Temple's bound for LiH₅⁷⁺ as a piece of the simple cubic lattice

Nuclei 1–6, of charges 1, 3, 1, 1, 1, 1, are fixed at (0,0,0), (0,0,1), (0,1,1), (1,1,1), (2,1,0) and (2,1,1), in units of 0.6. An electron in ℝ³, at distances r₁, …, r₆ from them, has H = −½Δ − 1/r₁ − 3/r₂ − 1/r₃ − 1/r₄ − 1/r₅ − 1/r₆ in atomic units. We enclose its ground energy E from a trial function's mean ⟨H⟩ and variance σ².

Bounds are rounded outwards (lower ones down, upper ones up), and gaps come from the printed numbers. Each basis's ⟨H⟩ and Eckart's numerator are rounded up, and ρ and Eckart's denominator down.

The point group is C₁, and no two sites are equivalent. The distances, which the sums use unrounded, are
site | to 1 | to 2 | to 3 | to 4 | to 5 | to 6 | others' charge/distance, summed | ⟨H⟩ in its 1s orbital
1 | 0 | 0.6 | 0.849 | 1.04 | 1.34 | 1.47 | 8.57 | −5.80
2 | 0.6 | 0 | 0.6 | 0.849 | 1.47 | 1.34 | 5.94 | −10.2
3 | 0.849 | 0.6 | 0 | 0.6 | 1.34 | 1.2 | 9.42 | −6.03
4 | 1.04 | 0.849 | 0.6 | 0 | 0.849 | 0.6 | 9.01 | −6.06
5 | 1.34 | 1.47 | 1.34 | 0.849 | 0 | 0.6 | 6.38 | −5.17
6 | 1.47 | 1.34 | 1.2 | 0.6 | 0.6 | 0 | 7.08 | −5.36

If ρ is at most the next level, then ⟨(H−E)(H−ρ)⟩ ≥ 0, so E ≥ ⟨H⟩ − σ²/(ρ − ⟨H⟩) once ⟨H⟩ < ρ. Birman–Schwinger with N Sturmian shells on each of the 6 sites and a bounded tail certifies these floors under the first three levels:
N | lowest | second | third | time
2 | −12.0 | −7.90 | −6.55 | 70 ms
4 | −10.8 | −7.12 | −5.72 | 0.1 s
6 | −10.7 | −7.02 | −5.67 | 0.6 s
8 | −10.60 | −6.997 | −5.652 | 4.0 s
So take ρ = −7.

As a first trial function u, add up
2e^(−10r₁²);
3e^(−1.2r₂²) + 10e^(−10r₂²);
2e^(−10r₃²);
e^(−1.2r₄²) + e^(−10r₄²);
−e^(−1.2r₆²).
With T = −½Δ and V = T − H, normalized u has ⟨T⟩ = 4.49, ⟨V⟩ = 14.49, ‖Tu‖² = 70.3, 2⟨Tu,Vu⟩ = 219.2 and ⟨V²⟩ = 280.0. So ⟨H⟩ is in [−10.00, −9.99] and σ² = ‖Hu‖² − ⟨H⟩² ≈ 70.3 − 219.2 + 280.0 − 100.0, from unrounded integrals, is at most 31.2, which gives E ≥ −10.00 − 31.2/2.99 ≥ −20.5.

Now give each site Gaussians with exponents 0.25×2.5ʲ, j = 0–31 for s, 1–10 for p, 1–6 for d and 2–4 for f; the interval integrals take 45 s. Temple uses the Ritz vector, and Lehmann's bound is Temple's maximized over the basis, which grows in j or in angular momentum, whichever gives the smaller σ². The split is the percentage of σ² within 0.04 of a site, from 0.04 to 0.4, and beyond 0.4 (uncertified).
basis | size | ⟨H⟩ | σ² ≤ | split | Temple | Lehmann | its gap/(−E)
s, j≤3 | 24 | −10.15 | 23.2 | 41/52/7 | −17.6 | −13.6 | 33%
s, j≤6 | 42 | −10.47 | 15.2 | 83/15/2 | −14.9 | −12.3 | 17%
s, j≤10 | 66 | −10.489 | 3.74 | 74/16/10 | −11.57 | −11.30 | 7.7%
s, j≤15 | 96 | −10.489 | 1.25 | 24/47/29 | −10.85 | −10.81 | 3.0%
sp, j≤15 | 276 | −10.5577 | 0.312 | 92/5/3 | −10.646 | −10.622 | 0.61%
sp, j≤20 | 306 | −10.5577 | 0.0566 | 52/29/19 | −10.574 | −10.573 | 0.14%
spd, j≤20 | 486 | −10.55847 | 0.0299 | 97/2/1 | −10.5669 | −10.5662 | 0.073%
spd, j≤25 | 516 | −10.55847 | 0.00408 | 74/16/10 | −10.5597 | −10.5596 | 0.011%
spd, j≤31 | 552 | −10.558475 | 0.00132 | 19/49/32 | −10.55885 | −10.55879 | 0.0030%
spdf, j≤31 | 678 | −10.558487 | 0.000492 | 43/36/21 | −10.55863 | −10.55862 | 0.0013%
In the last row Temple's bound is 0.000492/3.56 ≈ 0.00014 under ⟨H⟩, and beats the Sturmian floor −10.60.

Raising the top exponent from 2.3×10⁷ to 2.2×10⁹ divides σ² by 7.3 and lifts Temple's bound by 0.0072, while the unrounded ⟨H⟩ moves by less than 10⁻⁹. A missing cusp costs variance in proportion to (charge × ψ)² at the site. The best ψ has |ψ| = 0.71 at {1}, |ψ| = 2.9 at {2}, |ψ| = 0.86 at {3}, |ψ| = 0.55 at {4}, |ψ| = 0.094 at {5} and |ψ| = 0.14 at {6}, which, counting every site, predicts shares of 1%, 98%, 1%, <1%, <1% and <1%; within 0.04 of the sites, the row spd, j≤20 has 1%, 98%, 1%, <1%, <1% and <1%. In the row s, j≤6, Lehmann's vector cuts Temple's error, measured from −10.558487, 2.5-fold although only 45% of it is the wanted state; 52% is the last row's second Ritz state, at −6.98.

Leaving out some of the 678 functions moves the two unrounded bounds as follows:
left out | ⟨H⟩ rises by | Lehmann falls by
j>10 | 4.3×10⁻⁵ | 0.21
exponents up to 0.625 | 2.5×10⁻⁵ | 8.6×10⁻⁵
p | 0.0010 | 0.019
d | 0.00040 | 0.0038
f | 1.2×10⁻⁵ | 0.00017
those on {1} | 0.0029 | 0.055
those on {2} | 0.21 | 0.21
those on {3} | 0.0031 | 0.075
those on {4} | 0.0015 | 0.0057
those on {5} | 5.9×10⁻⁵ | 0.00034
those on {6} | 9.4×10⁻⁵ | 0.00051

With ρ = −7.9 from N = 2, Temple's last gap would be 0.00019 in place of 0.00014. Lehmann's method with two levels under ρ = −5.66 gives E ≥ −10.55858. Its floor for the second level, with the second Ritz value, puts that level in [−6.97718, −6.97704], which is [3.58130, 3.58154] above E. By Eckart's inequality, at most (⟨H⟩ − E)/(ρ − E) ≤ 9.3×10⁻⁵/3.55 ≤ 2.7×10⁻⁵ of the last Ritz vector's squared norm lies outside the true state. Altogether −10.55858 ≤ E ≤ −10.558487.